Temple's bound with a proved gap for an 11-site piece of the triangular lattice in the Hubbard model

The sites, with one orbital each, lie on a triangular grid:

 1   2   3   4
   5   6   7   8
     9      10  11

The 19 nearest-neighbour bonds are 1–2–3–4, 5–6–7–8, 10–11, 1–5, 2–5, 2–6, 3–6, 3–7, 4–7, 4–8, 5–9, 6–9, 7–10, 8–10 and 8–11. The Hamiltonian is H = −t Σ hᵢⱼ + U Σ nᵢ↑nᵢ↓, where hᵢⱼ = Σσ (c†ᵢσ cⱼσ + h.c.) hops along a bond. Here t = 1 and U = 2, so energies are in units of t.

With five electrons and total spin 1/2, this finite lattice model has 5,445 multiplets, with energies E₀ ≤ E₁ ≤ …. We bound E₀ from both sides, using only products of the Hamiltonian with vectors.

Bounds are rounded outwards: lower ones (including Temple's ρ) down, and upper ones (the mean energies) up. Differences and percentages come from the printed numbers.

Temple's inequality says that a state with mean energy m and variance σ² gives E₀ ≥ m − σ²/(ρ − m), provided that m < ρ ≤ E₁. It follows from ⟨(H − E₀)(H − ρ)⟩ ≥ 0. A Ritz value for E₁ is an upper bound, so it can't serve as ρ. But the repulsion is positive, so no level Eⱼ falls as U grows, and at U = 0 all are known. The one-electron levels are −3.7995, −2.7579, −1.2973, −0.6550, 0, 0.4620, 1.1562, 1.3409, 1.4794, 1.9328 and 2.1384. Listing their occupations from the lowest up, the free doublets begin:

level | occupations | energy
E₀ | 221 | −14.4121
E₁ | 2201 | −13.7698
E₂ | 22001 | −13.1148
E₃ | 212 | −12.9515
E₄ | 220001 | −12.6528
E₅–E₆ | 2111 | −12.3092

The free E₁ gives ρ = −13.770, but at U = 2 the best trial state has m = −13.465370, which is above it. So start from E₂ ≥ −13.115 and raise U in steps, with the start and the steps planned from the numerical low spectrum up to the final U. Eⱼ ≥ x means that at most j levels lie below x, so finding i of them in a window under x leaves at most j − i below the window, there and at all larger U. Residuals verify each value to 10⁻⁴ (0.03 s in all, without the planning).

U | known | eigenvalues found below that | conclusion
1.35 | E₂ ≥ −13.115 | −13.1235 | E₁ ≥ −13.124

So ρ = −13.124 is valid at U = 2. The trial states are Lanczos vectors grown from the free ground doublet, which has Σ⟨nᵢ↑nᵢ↓⟩ = 0.0172 + 0.0510 + 0.0536 + 0.0377 + 0.0827 + 0.0630 + 0.0780 + 0.0838 + 0.0110 + 0.0582 + 0.0321 = 0.5683, and so m ≈ −14.4121 + 2×0.5683. The tridiagonal matrix begins with −13.28, −4.42, −2.90, 0.32, −2.92 on its diagonal and 1.25, 2.46, 5.36, 5.45 beside it. Lehmann's bound is Temple's for the vector of the same Krylov space that makes it highest. Widths are shares of the 0.190 that m gains in all.

Lanczos steps | m ≥ E₀ | σ² | ρ − m | Temple | width | Lehmann | width
0 | −13.275 | 1.57 | 0.151 | −23.7 | 5487% | −23.7 | 5487%
1 | −13.449 | 0.1145 | 0.325 | −13.81 | 190% | −13.78 | 174%
2 | −13.4605 | 0.0335 | 0.3365 | −13.561 | 53% | −13.536 | 40%
3 | −13.4636 | 0.00838 | 0.3396 | −13.489 | 13% | −13.483 | 10%
4 | −13.4647 | 0.00338 | 0.3407 | −13.4747 | 5.3% | −13.4711 | 3.4%
6 | −13.46524 | 0.000521 | 0.34124 | −13.4668 | 0.82% | −13.46614 | 0.47%
8 | −13.46534 | 0.000131 | 0.34134 | −13.46573 | 0.21% | −13.46554 | 0.11%
10 | −13.465365 | 0.000030 | 0.341365 | −13.465453 | 0.046% | −13.465410 | 0.024%
12 | −13.465370 | 0.0000074 | 0.341370 | −13.465392 | 0.012% | −13.465381 | 0.0058%

Taking E₀ ≈ −13.465370, after one step the upper bound is off by 0.016 and Temple's by 0.34. The inequality allows the admixed states to sit at ρ, 0.341 above E₀, while their typical excitation energy σ²/(m − E₀) is 0.1145/0.016 ≈ 7.2. The numerical E₁ ≈ −12.870 in place of ρ would narrow Temple's last bracket by a factor of 1.74. Temple's last bound is −13.465392, and Lehmann's best gives −13.465381 ≤ E₀ ≤ −13.465370. This doublet is nondegenerate, with the next at least 0.341370 higher.